Bose–Hubbard model on the body-centred cubic lattice at filling 2

Each site of the infinite body-centred cubic lattice holds any number of bosons, n = b†b. A site has 8 neighbours.
H = −Σ_⟨ij⟩ K_ij + Σ u_i, with K_ij = b_i†b_j + h.c. and u = 6n(n − 1).
Bound e, the lowest energy per site at mean density ⟨n⟩ = 2.

Bounds and percentage ranges are rounded outwards (lower ends down, upper ends up). Gaps and other percentages come from the printed numbers.

Anderson's bound writes H as a sum of overlapping cluster Hamiltonians h, each at least its lowest level. A chemical potential handles the density: replacing u by v = u − 9n shifts e by −18. Each h conserves N = Σ n, so small N can be diagonalized (levels at or near the minimum are rounded down, to certified floors). For the tail of large N, h is bounded by a sum of one-site floors, since ±K_ij ≤ n_i + n_j.
A bond has h = −K₁₂ + (1/8)(v₁ + v₂). On |2, 2⟩, |3, 1⟩, |4, 0⟩ (symmetrized) it is [−3/2, −2√3, 0; −2√3, 0, −2; 0, −2, 9/2]. For N = 0…5 the lowest levels are 0, −2.125, −3.636, −4.416, −4.4768, −3.802. For whole n the floor is 0.75n² − 2.875n ≥ n − 4.875 on each end, so h ≥ N − 9.75, which is at least −3.75 from N = 6 on. So e ≥ 18 + 4 × (−4.4768) ≥ 0.092.

For the star of bonds around a site, let h be 0.55u − 6.95n at the centre, plus the mean of 0.45u − 4.71n − 4K over its 8 neighbours. For N = 0…20 the lowest levels are 0, −7.25, −9.683, −11.398, −12.848, −14.127, −15.271, −16.3, −17.223, −18.047, −18.774, −19.406, −19.944, −20.39, −20.743, −21.006, −21.178, −21.2619, −21.257, −21.163, −20.982, and none is below −20.714 from there to N = 30. For whole n the floor is 3.3n² − 14.25n ≥ n − 17.3 on the centre and 0.3375n² − 1.42625n ≥ n − 4.305 on each of 8 tips, so h ≥ N − 51.74, which is at least −20.74 from N = 31 on. The stars add up to H with u replaced by u − 11.66n, so e ≥ 23.32 − 21.2619 ≥ 2.058.

Trial states bound e from above. The best Gutzwiller product of one-site states that was found has probabilities P(0), P(1), … ≈ 0.022, 0.251, 0.471, 0.219, 0.035, 0.002, <0.001, … with |⟨b⟩| = 1.31. From its unrounded amplitudes, on-site energy 16.3112 and hopping −13.7688 give e ≤ 2.543. Products of clusters of 2 sites, holding 1/8 of the bonds, give 2.528. Those of 4 sites, holding 1/4 of the bonds, give 2.513.

In the table, a cluster's bonds first have equal weights within a class, each with its share of its ends. Then each u, n and bond gets its own weight. The chemical potential is optimized for every entry. Sectors up to the listed N are certified one by one, on symmetric states, which hold the lowest level by Perron–Frobenius. Gaps from the reweighted bounds to 2.513 are relative to T = 13.8, the size of the hopping energy in the cluster product.
clusters | sites | N ≤ | states in the largest sector | e ≥ (equal) | e ≥ (reweighted) | gap | seconds
bonds | 2 | 24 | 13 | 0.092 | 0.092 | 18% | 0.04
4-rings | 4, 4 | 12 | 72 | 1.334 | 1.334 | 8.5% | 0.1
stars | 9 | 32 | 21402 | 2.053 | 2.063 | 3.3% | 7

Once averaged over the lattice's symmetries, a state has the same ⟨n⟩, ⟨u⟩ and ⟨K⟩ throughout each class, and reweighting exploits that. The optimum of the equally weighted stars has these uncertified averages:
part | averages | its best share of the class's u or K
α: 1 site of degree 8 | ⟨n⟩ = 2.00, ⟨u⟩ = 16.25 | 0.55
β: 8 sites of degree 1 | ⟨n⟩ = 2.00, ⟨u⟩ = 15.87 | 0.45
8 bonds α–β | ⟨K⟩ = 3.50 | 1.00
After reweighting, ⟨u⟩ = 16.06 on sites and ⟨K⟩ = 3.50 on bonds. Leaving the weights of n or of u unoptimized gives 2.057 or 2.053. With all weights free, also making equivalent sites agree on every P(n) up to n = 5 adds nothing visible. At the reweighted optimum (2.063) the 9-site cluster has N = 18, and P(n) ≈ 0.019, 0.245, 0.486, 0.218, 0.030, 0.002, <0.001, … on a site of degree 8, against 0.022, 0.251, 0.472, 0.219, 0.034, 0.002, <0.001, … in the cluster product. Thus 2.063 ≤ e ≤ 2.513, and the Gutzwiller bound is too high by 0.21% to 3.5% of T.

With the hopping scaled by s, using reweighted 4-rings:
s | e ≥ | Gutzwiller e ≤ | its largest |⟨b⟩|
1/4 | 10.916 | 11.550 | 0.97
1/2 | 8.154 | 9.017 | 1.21
3/4 | 4.849 | 5.903 | 1.28
5/4 | −2.298 | −0.961 | 1.33
3/2 | −6.004 | −4.560 | 1.35
2 | −13.562 | −11.946 | 1.37
As e is concave in s, the true hopping energy at s = 1 is at least (−13.562 − 2.513)/1 = −16.075 and at most (2.513 − 8.154)/0.5 = −11.282.